Closed-form bounds for a C₂₂H₁₆ hydrocarbon with four hexagons in the Hubbard model

The molecule is C₂₂H₁₆, with the SMILES C=CC(=C)c1ccc2cc3cc4ccccc4cc3cc2c1. Its 22 carbons, numbered in that order, have one π orbital each, and the 25 bonds are 1–2–3–4, 5–6–…–22, 3–5, 5–22, 8–21, 10–19 and 12–17. The Hamiltonian is H = −t Σ hᵢⱼ + U Σ nᵢ↑nᵢ↓, where hᵢⱼ = Σσ (c†ᵢσ cⱼσ + h.c.) hops along a bond. Here t = 1 and U = 4, so energies are in units of t.

We bracket E₀, the lowest energy of this finite lattice model with 22 π electrons, from the bond graph and its spectrum. Working figures are rounded, while bounds come from interval arithmetic.

Bounds are rounded outwards (lower ones down, upper ones up), and working figures to the nearest. Gaps and percentages come from the printed bounds, and a percentage after “at least” is rounded down.

The graph is bipartite, with the 11 atoms 1, 3, 6, 8, 10, 12, 14, 16, 18, 20 and 22 on one sublattice and 11 on the other, so by Lieb's theorem the ground state has spin 0. Its adjacency matrix A has no zero eigenvalues, and the eigenvalues are ±x, where y = x² solves y¹¹ − 25y¹⁰ + 264y⁹ − … − 25 = 0. So x = 2.47977, 2.25898, 1.97800, 1.65073, 1.46229, 1.24268, 1.18145, 1, 0.79441, 0.56635 and 0.28301. Dropping the repulsion gives E₀ ≥ −2Σx ≥ −29.796.

At half filling the repulsion equals 2Σ(nᵢ − 1)². Give each atom all of its repulsion and half of each hop. Its d neighbours act as one orbital with hopping √d/2, so that star's lowest energy is 1 − √(1 + d). With two of degree 1, 12 of degree 2 and eight of degree 3, E₀ ≥ −2×0.4143 − 12×0.7321 − 8×1.0000 = −17.6138.

Langer and Mattis's bound splits H − 22 by spin, into two copies of Tσ + Σsᵢ(nᵢσ − ½), where Tσ is one spin's hopping and sᵢ = 2nᵢ,−σ − 1 = ±1 is conserved. With s the diagonal matrix of those signs, each is at least −½tr√(A² + 1 − (As + sA)). Changing sign on one sublattice reverses only the last term, so by concavity it can be dropped:
E₀ ≥ 22 − tr√(A² + 1) ≈ 22 − 2(2.6738 + 2.4704 + 2.2164 + 1.9300 + 1.7715 + 1.5951 + 1.5478 + 1.4142 + 1.2771 + 1.1492 + 1.0393) = −16.1696, and the certified bound is E₀ ≥ −16.170.

For upper bounds, let the two spins fill the negative levels of −A with opposite staggered potentials ±Δ. At Δ = 1.5, with ω = √(x² + Δ²), each eigenvalue ±x contributes −x²/ω to the hopping energy and Δ/ω to the total staggered moment.

x | eigenvalues | ω | x²/ω | Δ/ω
2.47977 | 2 | 2.8981 | 2.1218 | 0.5176
2.25898 | 2 | 2.7116 | 1.8819 | 0.5532
1.97800 | 2 | 2.4824 | 1.5761 | 0.6043
1.65073 | 2 | 2.2305 | 1.2217 | 0.6725
1.46229 | 2 | 2.0948 | 1.0208 | 0.7161
1.24268 | 2 | 1.9479 | 0.7928 | 0.7701
1.18145 | 2 | 1.9094 | 0.7310 | 0.7856
1.00000 | 2 | 1.8028 | 0.5547 | 0.8320
0.79441 | 2 | 1.6974 | 0.3718 | 0.8837
0.56635 | 2 | 1.6034 | 0.2000 | 0.9355
0.28301 | 2 | 1.5265 | 0.0525 | 0.9826

The hopping energy is −21.0502, and the moment per atom is m = 0.75029. Each atom's double occupancy is (1 − mᵢ²)/4, and uneven moments only lower the total, so this spin-density wave's repulsion is at most 22(1 − m²) ≈ 9.6154, and E₀ ≤ −11.434. A self-consistent unrestricted determinant reaches −11.504, with |n↑ − n↓| = 0.88 (4), 0.87 (1), 0.78 (9, 11, 18, 20), 0.77 (2, 6, 7, 13, 16, 22), 0.76 (14, 15), 0.68 (3, 5) and 0.67 (8, 10, 12, 17, 19, 21) on the atoms in brackets.

The free determinant Φ can also be mixed with Σ(nᵢ↑ − ½)(nᵢ↓ − ½)Φ. Φ's bond orders pᵢⱼ = (sign A)ᵢⱼ run from 0.378 on 3–5 to 0.906 on 1–2. Before rounding, they have Σp⁴ = 4.192 over all pairs and Σp³ = 5.993 over bonds. By Wick's theorem the new state has norm² v = (22 + 2×4.192)/16 = 1.899, and lies (29.795 + 2×5.993)/(4v) = 5.500 above Φ. This two-state mixture has about −7.795 + 2.750 − √(2.750² + 16v), and gives E₀ ≤ −11.205.

A product of singlets puts the six-electron ground state on the hexagons {5, 6, 7, 8, 21, 22} and {10, 11, 12, 17, 18, 19} (at most −3.6687 each) and the two-electron one on 1–2, 3–4, 13–14 and 15–16 (2 − √8 = −0.8284 each), and leaves one electron on each of atoms 9 and 20. The other nine bonds average to zero, so E₀ ≤ −10.651.

With the unrestricted determinant, −16.170 ≤ E₀ ≤ −11.504, a gap of 41% of that state's binding energy from separate atoms. A matrix-product state of bond dimension 200 reaches −13.986, so at least 53% of that gap is on the upper side. Redoing the closed-form constructions at other U, with Δ retuned (to 0, the free determinant, for U ≤ 1), gives:

U | E₀ ≥ | ≤ spin-density wave | ≤ two-state mixture | ≤ product of singlets | gap to the best of these
0.5 | −27.228 | −27.045 | −27.130 | −21.612 | 0.36%
1 | −24.995 | −24.295 | −24.621 | −19.448 | 1.5%
2 | −21.326 | −18.811 | −19.938 | −15.763 | 7.0%
8 | −10.502 | −6.099 | 5.593 | −5.984 | 72%
16 | −5.919 | −3.105 | 38.736 | −3.105 | 91%